The mean square radius and contact density of an electron screened by a frozen 1s cloud, for l = 0

One particle moves in the 3D continuum with H = −½∇² + V, where V = −3/r + (−1/r − 7/2) exp(−7r). Its lowest state with angular momentum l = 0 is ψ, with energy E₀. Enclose the mean square radius ⟨r²⟩ and the contact density 2π|ψ(0)|², using trial functions that are exp(−κr) times a polynomial of n terms. Bounds are rounded outwards. Widths are taken from the printed bounds; other table entries, intermediate steps and diagnostics use unrounded values.

The bound τ is rounded up, except where it multiplies another number. The table's energies E and the margin after “within” are rounded up too.

The cloud's potential is positive, so V ≥ −4/r, and the second l = 0 level is at least that Coulomb problem's, β = −2.

Take the radial trial function φ = g = exp(−4r). Averages over the density g²r² are [rᵏ exp(−μr)] = 256(k + 2)!/(8 + μ)^(k + 3). Hφ = hg, with h = 1/r − 8 + (−1/r − 7/2) exp(−7r). So E = [h] = 4 − 8 − 256/225 − 1792/3375 = −19132/3375 ≈ −5.6687, and [h²] ≈ 32.5299, which before rounding leaves the variance σ² ≈ 0.39533. By Temple and Eckart, φ's angle to ψ has tan θ ≤ τ = σ/(β − E) = 0.62875/3.6687 ≈ 0.1714.

A small angle alone does not bound an unbounded A. But expanding ⟨ψ|A|φ⟩ about either state shows that their means differ by at most τ(Δ + Δ_ψ), where Δ and Δ_ψ are the standard deviations of A in φ and ψ. For A = r², φ has ⟨A⟩ = 3/16 = 0.1875 and ⟨A²⟩ = 45/512, so Δ = 0.2296. The gap limits ψ's spread: Aψ's excited part has the energy ½⟨A′²⟩, so Δ_ψ² ≤ ⟨A′²⟩/(2(β − E)) = 0.5451⟨r²⟩. The unknown X = ⟨r²⟩ then obeys X ≤ 0.2269 + 0.1265√X, so X ≤ 0.2957. From below, A ≥ 0 is enough (Weinhold): ⟨A⟩ ≥ ⟨ψ|A|φ⟩²/0.1875 ≥ (0.1875 − 0.1714×0.2296)²/(0.1875(1 + τ²)) ≈ 0.1137.

Schwinger's identity gives 2π|ψ(0)|² = ⟨V′⟩, so take A = V′ = 3/r² + (1/r² + 7/r + 49/2) exp(−7r), which lies between 0 and 4/r² ≤ 32T by Hardy's inequality. For l = 0, the kinetic energy T obeys T/2 − 4/r ≥ −16, so T ≤ 2(H + 16). The error δ = φ − ψ cos θ has ‖δ‖² ≤ τ²/(1 + τ²) = 0.02854 and, by Temple, ⟨δ|H − E₀|δ⟩ = E − E₀ ≤ σ²/(β − E) = 0.108. So ⟨δ|T|δ⟩ ≤ 2(0.108 + 0.0285×10.33) < 0.806. In φ, ⟨A⟩ = 421024/3375 ≈ 124.7, and since √⟨A⟩ is a norm, cos θ √⟨A⟩ in ψ is within 5.08 of 11.17. That gives [37, 272] for 2π|ψ(0)|².

Each row takes the round κ with the least τ, in a range set by a numerical estimate of ⟨r⟩, with round coefficients up to n = 2 and Ritz vectors beyond, all evaluated in exact rationals. The times leave out the search:
n | κ | ms | E | σ | τ | ⟨r²⟩ in φ | in ψ | ⟨V′⟩ in φ | in ψ
1 | 4 | 0.7 | −5.66874 | 0.629 | 0.172 | 0.1875 | [0.113, 0.296] | 124.7 | [37, 272]
2 | 4 | 1 | −5.68975 | 0.489 | 0.133 | 0.1967 | [0.135, 0.281] | 118.7 | [48, 224]
3 | 13/3 | 2 | −5.71348 | 0.0537 | 0.0145 | 0.2284 | [0.220, 0.238] | 109.3 | [100, 119]
4 | 13/3 | 3 | −5.71352 | 0.0297 | 0.00799 | 0.2291 | [0.2245, 0.2343] | 109.2 | [104, 115]
6 | 5 | 7 | −5.71354 | 0.00660 | 0.00178 | 0.2293 | [0.2282, 0.2305] | 109.2 | [108.1, 110.4]
8 | 11/2 | 9 | −5.71354 | 0.00116 | 0.000313 | 0.22930 | [0.22912, 0.22951] | 109.22 | [109.02, 109.42]
12 | 11/2 | 24 | −5.71354 | 8.97×10⁻⁵ | 2.42×10⁻⁵ | 0.229304 | [0.229290, 0.229320] | 109.217 | [109.202, 109.233]

The last intervals are 0.013% and 0.028% of their middles wide. Finite differences (uncertified) give ⟨r²⟩ = 0.2293 and 2π|ψ(0)|² = 109.2, and the rest of the spectrum from −1.24, so β keeps 83% of the gap. The worked φ's true tan θ is 0.082, against 0.18. For ⟨r²⟩, the true Δ_ψ is 0.291, against the last row's bound of 0.352. The worked φ's own value at the origin would give 128.0, and its ⟨V′⟩ is 124.7.